Second-order bounds on the quadrupole moment Θ_zz of dichlorine

Dichlorine, Cl₂, has a bond of 2.01 Å along z. Ĥ is the Coulomb Hamiltonian of 12 electrons (22 more are frozen) in 9 orbitals: 4σu² 5σg² 2πu⁴ 2πg⁴ of Hartree–Fock (RHF) in cc-pVTZ, and the span of their 3 most occupied MP2 natural virtuals. Its rounded integrals define a finite-basis problem, not the continuum one. Energies are in Eh, with totals counted from E(RHF) = −918.998 Eh. The Fock levels are 4σu −1.017, 5σg −0.593, 2πu −0.566, 2πg −0.445, 5σu 0.108 and 3πu 0.556. Percentages are uncertified weights of vectors in excitations i → a of the RHF determinant (only the largest are listed).

ψ is the lowest of 362 ¹Ag states (in D₂h), and A is the quadrupole moment Θ_zz, ½Σq(3z² − r²) over all charges q, about the centre of nuclear charge (in ea₀²). Operators are projected on these states. Enclose ⟨A⟩ in ψ with a width quadratic in the error of the trial states φ: the normalized Møller–Plesset wavefunctions through a given order. A sharp floor under the second level may be used. Bounds are rounded outwards. Widths are taken from the printed bounds; other table entries, intermediate steps and diagnostics use unrounded values.

As exceptions, shares of the width and ratios quoted in the text come from the printed numbers. The bound s on the sine of φ's angle to ψ is rounded up.

The one-electron matrix of A has the rounded eigenvalues −8.54, −5.8 (×2), −5.68, −3.55 (×2), −1.41, 0.41 (×2), and the nuclei and frozen electrons add 46.22. Filling the unrounded ones from either end with 6 pairs gives A₋ = −19.6 ≤ A ≤ A₊ = 19.6. The second ¹Ag level (84% 2πg² → 5σu²), rounded down, is β = 0.351. A verified Cholesky factorization of Ĥ − β plus a rank-one term proves that only ψ lies below it (this step needs the whole matrix, and is not timed below). Let E and a be the means in φ, r = (Ĥ − E)φ, σ = ‖r‖ and f = (A − a)φ. By Temple and Eckart, the sine of φ's angle to ψ is at most s = σ/√(σ² + (β − E)²).

For x ⊥ φ, subtracting [Ĥ, |x⟩⟨φ| − |φ⟩⟨x|] from A leaves ⟨A⟩ unchanged since ψ is an eigenstate (the hypervirial theorem). In φ, the mean becomes a′ = a − 2⟨r, x⟩ and the spread ρ = ‖f − Kx‖, where K is Ĥ − E projected off φ. Splitting ψ along and across φ then puts ⟨A⟩ between a′ ∓ 2sρ + s²(A∓ − a′ ∓ 2σ‖x‖), and solving Kx ≈ f removes the term linear in s.

Order 3 has E = −0.0600 and σ = 0.009223, so s = 0.009223/√(0.009223² + 0.4110²) ≈ 0.0225. It has a = 2.8665, ‖f‖ = 7.067 and ⟨r, f⟩ = −0.00924. On f, K has mean 0.96322 and root mean square 0.98187, so the best multiple is x = (0.96322/0.98187²) f = 0.999 f, with ρ = 7.067×√(1 − (0.96322/0.98187)²) ≈ 1.37. With x minimizing ρ among m vectors f, Kf, …:
m | ms | ρ | ‖x‖ | a′ | 2sρ | lower | upper
0 | – | 7.07 | 0 | 2.8665 | 0.317 | 2.53 | 3.20
1 | 0.9 | 1.37 | 7.06 | 2.8850 | 0.0615 | 2.81 | 2.96
2 | 4 | 0.369 | 7.56 | 2.8903 | 0.0166 | 2.862 | 2.916
4 | 7 | 0.122 | 7.62 | 2.8926 | 0.00548 | 2.875 | 2.907
8 | 10 | 0.0112 | 7.64 | 2.8932 | 0.000504 | 2.881 | 2.903
16 | 15 | 5.52×10⁻⁵ | 7.64 | 2.8932 | 2.48×10⁻⁶ | 2.881 | 2.902

At m = 8 the bounds are 2.8932 − 0.000504 − 0.000503×(22.49 + 0.14) and 2.8932 + 0.000504 + 0.000503×(16.71 + 0.14). The two terms in ρ are then 4.6% of the width, against 95% at m = 0. The last x is 54% 2πu → 3πu and 40% 4σu → 5σu, and its largest contributions to a′ − a are 0.014 (4σu → 5σu), 0.0038 (5σg² → 5σu²) and 0.0035 (2πu → 3πu).

Diagonalization gives 2.893222, from which these errors are counted. Each row uses the first m within 15% of its best width, and the last column divides its width by 0.381, the distance from RHF's 2.512 to the uncertified true 2.893 (A₋ or A₊ marks a bound no better than that):
φ | dimension | σ | s | error of a | of the last a′ | width at m = 0 | m used | lower | upper | relative width
RHF | 1 | 0.306 | 0.657 | −0.38 | 0.13 | 38 | 2 | −11 | 14 | 66
order 1 | 34 | 0.0925 | 0.222 | −0.37 | 0.013 | 8.4 | 4 | 1.6 | 3.9 | 6.0
order 2 | 249 | 0.0270 | 0.0657 | −0.070 | 0.00038 | 2.2 | 8 | 2.79 | 2.97 | 0.47
order 3 | 362 | 0.00922 | 0.0225 | −0.027 | 3.3×10⁻⁶ | 0.67 | 8 | 2.881 | 2.903 | 0.058
order 4 | 362 | 0.00329 | 0.00800 | −0.0068 | −7.4×10⁻⁶ | 0.24 | 8 | 2.8916 | 2.8945 | 0.0076
order 6 | 362 | 0.000506 | 0.00124 | −0.0011 | −4.4×10⁻⁷ | 0.036 | 16 | 2.893187 | 2.893248 | 0.00016

From order 1 to order 6, s falls 180-fold, the plain width 230-fold and the corrected one 38000-fold. The RHF value, 2.5115011, is first excluded by order 2, and order 6 proves that correlation in this space raises ⟨A⟩ by 0.381685 to 0.381747 ea₀². ⟨A⟩ is positive, as order 1 is the first to prove. Of the uncertified shift, 0.381, changes of occupation (chiefly 5σg −0.046, 2πu −0.011, 2πg −0.022, 5σu +0.052 and 3πu +0.033) supply 0.018. The other 0.363 is off-diagonal, A_pq times the density matrix, with its largest terms from 2πu–3πu (4×3.05×0.0153 ≈ 0.19) and 4σu–5σu (2×3.56×0.0248 ≈ 0.18).

Changing Cl–Cl from 2.01 Å, with new orbitals, order 6 gives:
Cl–Cl | RHF | range | s | m | ρ | a′ | lower | upper
1.70 Å | 1.2 | [−19.3, 15] | 0.00045 | 16 | 4.5×10⁻⁶ | 1.4472647 | 1.4472606 | 1.4472675
2.40 Å | 3.62 | [−20.4, 26] | 0.0054 | 16 | 0.00031 | 4.0899 | 4.0891 | 4.0905
2.70 Å | 4.12 | [−21.6, 30] | 0.016 | 8 | 0.028 | 4.509 | 4.502 | 4.517
3.20 Å | 4.39 | [−24.7, 34.9] | 0.17 | 4 | 0.16 | 4.4 | 3.5 | 5.4

So ⟨A⟩ rises at each step up to 2.70 Å.